A moment hierarchy for spins 1 on a hexagonal gyrobicupola

All 24 sites have spin s = 1. H = Σ J Sᵢ·Sⱼ over 48 bonds:
J = 1 on the path 1–2–…–12, the path 13–14–…–18, the path 19–20–…–24, 1–12, 1–13, 1–24, 2–13, 2–19, 3–14, 3–19, 4–14, 4–20, 5–15, 5–20, 6–15, 6–21, 7–16, 7–21, 8–16, 8–22, 9–17, 9–22, 10–17, 10–23, 11–18, 11–23, 12–18, 12–24, 13–18, 19–24
It has 2.8×10¹¹ states and 24 site symmetries. Enclose its ground-state energy E₀.

Bounds are rounded outwards (lower ones down, upper ones up). Gaps and percentages come from the printed bounds.

Luttinger–Tisza. As a matrix, J + diag(μ) ⪰ 0 for μ = 2 on {1…12} and 3 on {13…24}. Then H + ½Σ μSᵢ² is a sum of squares, and E₀ ≥ −½Σ μ s(s+1) = −½(12×2×2 + 12×3×2) ≥ −60.000. With s² instead, unentangled states have ⟨H⟩ ≥ −30.000.

Or split H into solvable pieces and their symmetry images, and add up the minima. S(A) sums the spins on the sites A:
  0.5 S(1,2,13)² ≥ 0 [12 images]
  0.5 S₁₃·S(14,18) ≥ −0.5×1×(2 + 1) = −1.5 [12 images]
Pairs in several pieces get their full J: 2×0.5 = 1 on 13–14 (and pairs equivalent by symmetry). Subtract the squares' s(s+1) terms, 18×2 = 36. So E₀ ≥ −12×1.5 − 36 = −54. Luttinger–Tisza's optimum would make 0.5 S₁₃·S(14,18) ≈ −2.00, below its minimum.

Singlets on 1–24, 2–19, 3–14, 4–20, 5–15, 6–21, 7–16, 8–22, 9–17, 10–23, 11–12, 13–18 give E₀ ≤ −12×2 = −24.

Matrix-product states of spin 0 keeping 10, 30, 100 and 300 multiplets (34 s) certify E₀ ≤ −36.689, −38.572, −39.175 and −39.319. From below, minimize ⟨H⟩ over moments that obey ⟨O†O⟩ ≥ 0 for O in a growing span of operators, and two commutator conditions that any ground state meets. Quadratics are Sᵢ·Sⱼ, Sᵢ×Sⱼ and the symmetric traceless tensors SᵢᵃSⱼᵇ (also with i = j). Gaps are relative to the best trial energy, −39.319:
  the identity and the 24 spins, which is Luttinger–Tisza with the best μ (18 moments, <0.1 s): E₀ ≥ −60.000, gap 53%
  + quadratics on the 48 bonds (244 moments, 0.2 s): E₀ ≥ −42.658, gap 8.5%
  + quadratics on 132 pairs within distance 2 (1015 moments, 2 s): E₀ ≥ −42.306, gap 7.6%
  + quadratics on all 276 pairs (1725 moments, 13 s): E₀ ≥ −41.899, gap 6.6%
  + ⟨[H, Sᵢ·Sⱼ×Sₖ]⟩ = 0 (1725 moments, 11 s): E₀ ≥ −41.771, gap 6.2%
  + ⟨[O†, [H, O]]⟩ ≥ 0 (1725 moments, 35 s): E₀ ≥ −41.481, gap 5.5%
So −1.7284 ≤ E₀/24 ≤ −1.6382. Entanglement gains at least −30 + 39.319 = 9.319, and the enclosure's width, 2.162, is 23% of that.

The quadratics gain 18.101 in reaching −41.899. That bound falls to −43.446 (9% of the gain lost) without Sᵢ·Sⱼ, falls to −50.254 (46% of the gain lost) without Sᵢ×Sⱼ and falls to −41.973 (under 1% of the gain lost) without the tensors.

Uncertified mean ⟨Sᵢ·Sⱼ⟩ in the last relaxation (trial state in brackets), for 150 of the 276 pairs:
  distance 1: −0.946 (−0.893) on 12 pairs like 1–2, −0.633 (−0.579) on 24 pairs like 1–13, −1.245 (−1.226) on 12 pairs like 13–14
  distance 2: 0.216 (0.085) on 12 pairs like 1–3, 0.342 (0.289) on 24 pairs like 1–14, 0.456 (0.433) on 24 pairs like 1–18, 0.776 (0.772) on 12 pairs like 13–15
  distance 3: −0.383 (−0.181) on 12 pairs like 1–4
  distance 4: 0.550 (0.334) on 12 pairs like 1–5
  distance 5: −0.033 (−0.116) on 6 pairs like 1–7
The pieces' gap of 37% arises as the trial state's unrounded correlations give 0.5 S(1,2,13)² ≈ 0.95 against 0 and 0.5 S₁₃·S(14,18) ≈ −1.23 against −1.5.

With ⟨H⟩ at most the trial energy, quadratics and commutators certify that in any ground state ⟨Sᵢ·Sⱼ⟩, averaged over the 24 pairs like 1–13, is in [−0.991, −0.298], out of [−2, 1]. Likewise S(S+1) ≤ 15.9, so the total spin is at most 3.